Anticommutation bounds for the Kitaev model in a field on a 10-site fragment of the square lattice

With Pauli matrices X, Y, Z on 10 sites, H is the sum of
−XᵢXⱼ on i–j = 3–6, 4–5, 7–8
−3YᵢYⱼ on i–j = 1–2, 3–4, 5–8, 6–7, 9–10
−3ZᵢZⱼ on i–j = 2–3, 4–7, 6–9
−2Zᵢ on every site
Bound its lowest eigenvalue E₀.

Bounds, including those on the stars' eigenvalues, are rounded outwards (lower ones down, upper ones up). Percentages come from the printed bounds.

The 21 terms alone give E₀ ≥ −3×1 − 8×3 − 10×2 = −47. If strings P anticommute in pairs, (Σ cP)² = Σ c². Split H into such groups, and add up their minima:
  −X₃X₆ − 3Y₃Y₄ − 3Z₂Z₃ ≥ −√19
  −X₄X₅ − 3Y₅Y₈ − 2Z₅ ≥ −√14
  −X₇X₈ − 3Y₆Y₇ − 3Z₄Z₇ ≥ −√19
  −3Y₁Y₂ − 2Z₁ ≥ −√13
  −3Y₉Y₁₀ − 3Z₆Z₉ ≥ −√18
  the 8 terms left, one by one, ≥ −16
So E₀ ≥ −2×√19 − √14 − √13 − √18 − 8×2 ≥ −36.308.

Halving some terms between two groups does better:
  −0.5X₃X₆ − 1.5Y₃Y₄ − 3Z₂Z₃ ≥ −√11.5
  −0.5X₃X₆ − 1.5Y₆Y₇ − 3Z₆Z₉ ≥ −√11.5
  −0.5X₄X₅ − 1.5Y₃Y₄ − 2Z₄ ≥ −√6.5
  −0.5X₄X₅ − 1.5Y₅Y₈ − 2Z₅ ≥ −√6.5
  −0.5X₇X₈ − 1.5Y₅Y₈ − 2Z₈ ≥ −√6.5
  −0.5X₇X₈ − 1.5Y₆Y₇ − 3Z₄Z₇ ≥ −√11.5
  −1.5Y₁Y₂ − 2Z₁ ≥ −2.5
  −1.5Y₁Y₂ − 2Z₂ ≥ −2.5
  −1.5Y₉Y₁₀ − 2Z₉ ≥ −2.5
  −1.5Y₉Y₁₀ − 2Z₁₀ ≥ −2.5
  −2Z₃ ≥ −2
  −2Z₆ ≥ −2
  −2Z₇ ≥ −2
So E₀ ≥ −3×√11.5 − 3×√6.5 − 4×2.5 − 3×2 ≥ −33.823.

Or split H into stars, each with the field on a site and half of each of its bonds. Their lowest eigenvalues are at least −2.5 for {1,10}, −3.808 for {2,9}, −3.841 for {3,4,6,7} and −2.55 for {5,8}, so E₀ ≥ −33.08.

From above, take a stabilizer state with Z₁ = Z₂ = Z₃ = Z₄ = Z₅ = Z₆ = Z₇ = Z₈ = Z₉ = Z₁₀ = +1. Then Z₂Z₃ = Z₂·Z₃ = +1, Z₄Z₇ = Z₄·Z₇ = +1 and Z₆Z₉ = Z₆·Z₉ = +1. The other 8 terms average 0, as each anticommutes with one of these (X₃X₆ with Z₃, X₄X₅ with Z₄, X₇X₈ with Z₇, Y₁Y₂ with Z₁, Y₃Y₄ with Z₃, Y₅Y₈ with Z₅, Y₆Y₇ with Z₆, Y₉Y₁₀ with Z₉). So E₀ ≤ −3×3 − 10×2 = −29.

Diagonalization certifies −32.32059 ≤ E₀ ≤ −32.32058. Relative to that upper bound, the groups are 4.6% off, the stars 2.3% and the stabilizer state 10%. A moment bound minimizes ⟨H⟩ requiring only ⟨O†O⟩ ≥ 0, for O in the span of 1 and:
  the 30 single Paulis (50 moments after symmetry): E₀ ≥ −34.370, 6.3% off
  the 21 terms, knowing only which anticommute (Lovász): E₀ ≥ −32.966, 2.0% off
  the terms, with their true products (102 moments): E₀ ≥ −32.504, 0.57% off
  + all strings on a site or bond (439 moments, 0.2 s): E₀ ≥ −32.3246, 0.012% off
  + products of touching terms (546 moments, 0.3 s): E₀ ≥ −32.3209, <0.001% off
  + products of any two terms (2171 moments, 10 s): E₀ ≥ −32.3206, <0.001% off

Uncertified means of each type of term:
term | Lovász | last relaxation | a ground state
XX | 0.154 | 0.112 | 0.112
YY | 0.463 | 0.400 | 0.400
ZZ | 0.896 | 0.880 | 0.880
Z | 0.875 | 0.904 | 0.904